Proving the ground-state spin of an eight-site piece of the triangular lattice as a hopping varies

The sites, with one orbital each, lie on a triangular grid:

 1
   2   3   4
 5   6   7
   8

The 12 nearest-neighbour bonds are 1–2–3–4, 5–6–7, 2–5, 2–6, 3–6, 3–7, 4–7, 5–8 and 6–8. The Hamiltonian is H = −t Σ hᵢⱼ + U Σ nᵢ↑nᵢ↓ + V Σ (nᵢ − 1)(nⱼ − 1), where hᵢⱼ = Σσ (c†ᵢσ cⱼσ + h.c.) hops along a bond. Here t = −1, U = 8 and V = 3 on the bonds, so energies are in units of |t|.

Let H(λ) be this Hamiltonian with the hopping on 6–8 multiplied by λ. E(S) is the finite model's lowest energy with seven electrons and total spin S. Which spin is lowest at each point of 0.8 ≤ λ ≤ 2?

Lower bounds are rounded down, intervals where the spin is proved are rounded inwards, and those that contain a crossing outwards. Percentages come from the printed intervals.

Values on a grid prove nothing in between, but each E is a minimum of functions linear in λ, and so is concave. It therefore lies above the chord through any two lower bounds, between their points, and below the straight line ⟨H(λ)⟩ of any one trial state, whose slope is that state's hopping energy on the scaled bonds per unit λ. The lower bounds below come from verified Cholesky factorizations (the numbers of multiplets are 2352 for S = 1/2 and 1344 for S = 3/2; 21 s in all), and the lines from the lowest state at each point, rounded upwards.

λ | E(1/2) ≥ | line above E(1/2) | E(3/2) ≥ | line above E(3/2) | other spins ≥
0.8 | −6.0561 | −5.7535 − 0.3781λ | −5.9455 | −5.3639 − 0.7269λ | −4.8304
1.2 | −6.3272 | −5.2522 − 0.8957λ | −6.3156 | −5.0014 − 1.0951λ | −5.0999
1.26 | −6.3824 | −5.1941 − 0.9429λ | −6.3826 | −4.9509 − 1.1361λ | −5.1548
1.3 | −6.4207 | −5.1561 − 0.9726λ | −6.4285 | −4.9181 − 1.1618λ | −5.1932
1.5 | −6.6288 | −4.971 − 1.1051λ | −6.6724 | −4.7641 − 1.2721λ | −5.4048
2 | −7.2499 | −4.5157 − 1.367λ | −7.3595 | −4.4392 − 1.46λ | −6.0393

The lines above E(3/2) from λ = 1.5 and 2 meet at λ ≈ 1.7291, at a height of −6.9637. The nearest rival chord, under E(1/2), is at −6.9134 there and clears both ends too, so S = 3/2 on that whole interval. Between λ = 1.2 and 1.26, the chord under E(3/2) minus the line −5.2522 − 0.8957λ above E(1/2) goes from 0.01144 to −0.001818, which gives S = 1/2 from 1.2 up to 1.251. Between λ = 1.5 and 1.3, the chord under E(1/2) minus the line −4.7641 − 1.2721λ above E(3/2) goes from 0.04345 to −0.00287, which gives S = 3/2 from 1.5 down to 1.313. The points were chosen one at a time, each near the middle of a long stretch that was still open. Using every interval's chords and the lines from its two ends, they decide this much:

point added | proved | share of the range left open
0.8 and 2 | S = 1/2 on (0.8, 0.93); S = 3/2 on (1.77, 2) | 70%
1.5 | S = 1/2 on (0.8, 0.96); S = 3/2 on (1.41, 2) | 38%
1.2 | S = 1/2 on (0.8, 1.238); S = 3/2 on (1.331, 2) | 7.8%
1.3 | S = 1/2 on (0.8, 1.249); S = 3/2 on (1.266, 2) | 1.4%
1.26 | S = 1/2 on (0.8, 1.2574); S = 3/2 on (1.2601, 2) | 0.23%

The doublet and the quartet cross somewhere in 1.2574 ≤ λ ≤ 1.2601. At λ = 1.26 their lines' slopes are −0.9429 and −1.1361, so raising λ favours the quartet.